Ground state of 3 logarithmic charges on the half-line x > −2 beside 2 fixed charges

3 classical unit charges move on the half-line x > −2, with the pair energy −ln|x − x′|. Each also has the energy U(x) = x − 3 ln|x + 2| − 2 ln|x|, from a uniform field, a charge 3 fixed at −2 and a charge 2 fixed at 0. Find the lowest energy E₀, and how many charges lie on each side of 0.

Bounds, including the cost of any other n, are rounded outwards (lower ones down, upper ones up). Gaps come from the printed bounds.

With the order fixed, and the number n of charges left of 0, every term is convex, so the energy lies above its tangent plane and a stationary point is that sector's minimum. Following Stieltjes, let y = Π(x − x_i). The force on x_i from the other mobile charges is y″/(2y′), and must equal U′ = 1 − 3/(x + 2) − 2/x. So (x² + 2x)y″ + (−2x² + 6x + 8)y′ vanishes at all 3 zeros of y, and is a multiple of y. The leading power fixes the factor as −6x + λ, with λ still free.

Moving −6xy to the left leaves a tridiagonal eigenvalue problem for λ:
1 ↦ 6x
x ↦ 4x² + 6x + 8
x² ↦ 2x³ + 14x² + 20x
x³ ↦ 24x³ + 36x²
The leading minors of λ minus this matrix, by the three-term recursion, are
λ
λ² − 6λ − 48
λ³ − 20λ² − 44λ + 672
λ⁴ − 44λ³ + 364λ² + 2160λ − 12672

The last has 4 real roots. Each gives a y with a different n, as isolating its zeros in interval arithmetic shows, so every sector is covered. Σx and E use the unrounded zeros.
λ | Σx | zeros | n | E, at least
−6.213 | 15.106 | 2.27, 4.688, 8.149 | 0 | −14.722159
4.24 | 9.88 | −1.065, 3.688, 7.257 | 1 | −13.4597
16.106 | 3.947 | −1.307, −0.706, 5.96 | 2 | −8.7299
29.867 | −2.933 | −1.457, −0.984, −0.492 | 3 | −0.1895
Each sector attains its E, so −14.722159 ≤ E₀ ≤ −14.722158, with n = 0. Any other n costs at least 1.2 more. For n = 0, y ≈ x³ − 15.11x² + 67.34x − 86.71.

Cluster bounds, for comparison. Averaging over all subsets of m charges, E is 6/(m(m − 1)) times the mean energy of a subset in the weaker field tU, with t = (m − 1)/2. The same equation gives a subset's minimum. The last column is the gap per pair, relative to the unit coupling.
m | t | best positions | minimum | factor | lower bound | gap
2 | 1/2 | 2.617, 7.448 | −5.17585 | 3 | −15.528 | 27%